Spin conditions in density-matrix bounds: the pyrazine radical anion (C₄H₄N₂⁻) with C1–H1 at 1.3 Å, (7e, 7o)

The model geometry is planar D2h, with these bond lengths in Å: C1–C2, C3–C4 1.36; C1–N2, C2–N1, C3–N1, C4–N2 1.37; C1–H1, C2–H2, C3–H3, C4–H4 1.09. Angles: C3–N1–C2 111°, H2–C2–N1 115°. From there C1–H1 is set to 1.3 Å, the pieces moving rigidly. H is the Coulomb Hamiltonian of 7 electrons in the 7 natural orbitals of a ²A″ CASSCF/6-31G solution, with 18 inner orbitals (16 a′, 2 a″) kept full. This finite model is defined by its integrals in double precision, and its lower bounds say nothing about the continuum.

Orbitals (Cs labels; main atomic weights):
1 (a′): σ(C1–C2); C2 2p 37%, C1 2p 28%, C1 2s 20%
2 (a′): σ(C1–H1); H1 1s 49%, C1 2p 40%
3 (a″): π(C1–C2, C1–N2); C1 2p 48%, C2 2p 37%
4 (a″): π*(C–N); N2 2p 41%, N1 2p 28%
5 (a″): π*(C1–C2); C1 2p 43%, C2 2p 42%
6 (a′): σ*(C1–H1); H1 1s 49%, C1 2p 28%
7 (a′): σ*(C1–C2); C1 2p 31%, C2 2p 24%, C2 2s 24%

The determinant Φ with occupations |2221000⟩ and unpaired spins up lies at −262.4761 hartree. E is H's lowest doublet eigenvalue, in millihartree (mEh) from there, and −E will be called the correlation energy. How much does each way of imposing the spin tighten the lower bound, and can the bounds order the doublet and the quartet of this H?

Energy bounds are rounded outwards (lower ones down, upper ones up). The gaps and percentages that follow come from the printed numbers.

⟨H⟩ is linear in the one- and two-electron density matrices (the moments), so its minimum under conditions that every state obeys is a lower bound, here certified in interval arithmetic. The minimizing moments are called the optimum. With annihilators a, occupations n = a†a and their total N, ⟨B†B⟩ ≥ 0 for any linear combination B of monomials aa (D), a†a† (Q) or a†a (G). For aaa (T1) or a†aa (T2), the three-electron terms cancel in ⟨B†B + BB†⟩ ≥ 0. T2′ is ⟨B†B + CC†⟩ ≥ 0, where C is of type a†aa and B adds single annihilators to it.

Full CI (392 ²A″ functions) gives a state Ψ with the leading weights |2221000⟩ 0.946, |2021020⟩ 0.015, |2201200⟩ 0.014, |1211101⟩ 0.0067, |2210200⟩ 0.0044, |0221002⟩ 0.0028 and occupations 1.982, 1.962, 1.952, 0.994, 0.053, 0.038, 0.018. Ψ proves E ≤ −75.708 and is numerically exact, so a lower bound's gap to that is its own slack. The lowest quartet (⁴A″, led by |2211100⟩ 0.958, |2011120⟩ 0.015) is at most 208.869 and the lowest sextet (⁶A″, led by |2111110⟩ 0.986, |0111112⟩ 0.0037) is at most 632.9.

With only ⟨X(N − 7)⟩ = 0, for X = 1 or a†a, every spin is admitted. ⟨X(S_z − 1/2)⟩ = 0 admits every S ≥ 1/2. ⟨S²⟩ = 3/4 can also be put on spin-averaged moments. One can also fix ⟨S²⟩ together with any S_z of the doublet. In the top component, S_z = 1/2, which is Ψ's and has 4 ↑ and 3 ↓ electrons, ⟨S₋S₊⟩ = 3/4 − 1/2×3/2 = 0, so ⟨XS₊⟩ = 0 as well.

Lower bounds on E, with gaps over the correlation energy:
imposed | moments | DQG | DQG+T1 | DQG+T1+T2′ | seconds | ⟨S²⟩ at DQG
no spin | 353 | −85.50 (13%) | −78.58 (3.8%) | −76.052 (0.45%) | 0.08/0.2/1.3 | 0.70
S², averaged | 353 | −85.41 (13%) | −78.27 (3.4%) | −76.049 (0.45%) | 0.08/0.2/1.2 | 0.75
S_z = 1/2 alone | 903 | −81.91 (8.2%) | −77.208 (2.0%) | −75.905 (0.26%) | 0.4/0.8/6.6 | 0.75
S², S_z = 1/2, S₊ | 903 | −81.76 (8.0%) | −77.162 (1.9%) | −75.904 (0.26%) | 0.4/0.8/6.6 | 0.75

The top component closes 38% of the averaged DQG gap.

Even in the top component, the DQG optimum violates T1, for example on orbitals 1 [σ(C1–C2)], 2 [σ(C1–H1)], 6 [σ*(C1–H1)] and 7 [σ*(C1–C2)]. Take B₁ = a₇↓a₆↑a₁↓ and B₂ = a₇↓a₆↑a₂↓ (braces are anticommutators).
rounded mean of | Ψ | DQG
{B₁†, B₁} = n₁↓n₆↑n₇↓ + (1−n₁↓)(1−n₆↑)(1−n₇↓) = 1 − n₁↓ − n₆↑ − n₇↓ + n₁↓n₆↑ + n₁↓n₇↓ + n₆↑n₇↓ | 0.0016 | 0.0001
{B₂†, B₂} = n₂↓n₆↑n₇↓ + (1−n₂↓)(1−n₆↑)(1−n₇↓) | 0.0019 | 0.0000
{B₁†, B₂} = [n₆↑n₇↓ − (1−n₆↑)(1−n₇↓)]a†₁↓a₂↓ = −(1 − n₆↑ − n₇↓)a†₁↓a₂↓ | −0.0009 | −0.0020
In the last column B₂ has a mean square of about zero, which by Cauchy–Schwarz leaves no room for such a cross term. For B = B₁ + B₂, ⟨B†B + BB†⟩ = 0.0001 + 0.0000 − 2×0.0020 = −0.0039, against 0.0017 in Ψ. Alone, this 2×2 block gives E ≥ −81.71, closing 0.8% of the gap.

There too, the DQG optimum violates T2, for example on orbitals 1 [σ(C1–C2)], 2 [σ(C1–H1)] and 7 [σ*(C1–C2)]. Take B₁ = a†₂↑a₇↓a₁↓ and B₂ = a†₂↑a₇↓a₂↓.
rounded mean of | Ψ | DQG
{B₁†, B₁} = n₁↓(1−n₂↑)n₇↓ + (1−n₁↓)n₂↑(1−n₇↓) = n₂↑ − n₁↓n₂↑ + n₁↓n₇↓ − n₂↑n₇↓ | 0.0019 | 0.0009
{B₂†, B₂} = (1−n₂↑)n₂↓n₇↓ + n₂↑(1−n₂↓)(1−n₇↓) | 0.0022 | −0.0003
{B₁†, B₂} = [(1−n₂↑)n₇↓ − n₂↑(1−n₇↓)]a†₁↓a₂↓ = −(n₂↑ − n₇↓)a†₁↓a₂↓ | −0.0015 | −0.0027
The last column's −0.0003 for B₂ is already impossible, and the cross term makes it worse. For B = B₁ + B₂, ⟨B†B + BB†⟩ = 0.0009 − 0.0003 − 2×0.0027 = −0.0048, against 0.0011 in Ψ. Alone, this 2×2 block gives E ≥ −81.70, closing 1.0% of the gap.

With averaged moments, the DQG optimum violates T1, for example on orbitals 3 [π(C1–C2, C1–N2)], 4 [π*(C–N)] and 5 [π*(C1–C2)]. For B = a₅↓a₄↑a₃↑, {B†, B} = n₃↑n₄↑n₅↓ + (1−n₃↑)(1−n₄↑)(1−n₅↓) = 1 − n₃↑ − n₄↑ − n₅↓ + n₃↑n₄↑ + n₃↑n₅↓ + n₄↑n₅↓ has the mean 0.005 in the averaged Ψ, but −0.004 in that optimum.

The quartet is bounded with averaged moments and ⟨S²⟩ = 15/4. With the top component's bounds and the two trial energies, that encloses its height above the doublet.
conditions | quartet ≥ | at least | at most
DQG | 158.8 | 158.8 − (−75.708) = 234.508 | 208.869 − (−81.76) = 290.629
DQG+T1 | 184.6 | 184.6 − (−75.708) = 260.308 | 208.869 − (−77.162) = 286.031
DQG+T1+T2′ | 185.9 | 185.9 − (−75.708) = 261.608 | 208.869 − (−75.904) = 284.773
DQG proves that the doublet is the lower of the two in these orbitals, and the last rung pins the splitting to a width of 23.165, or 8.1% of the trial energies' difference.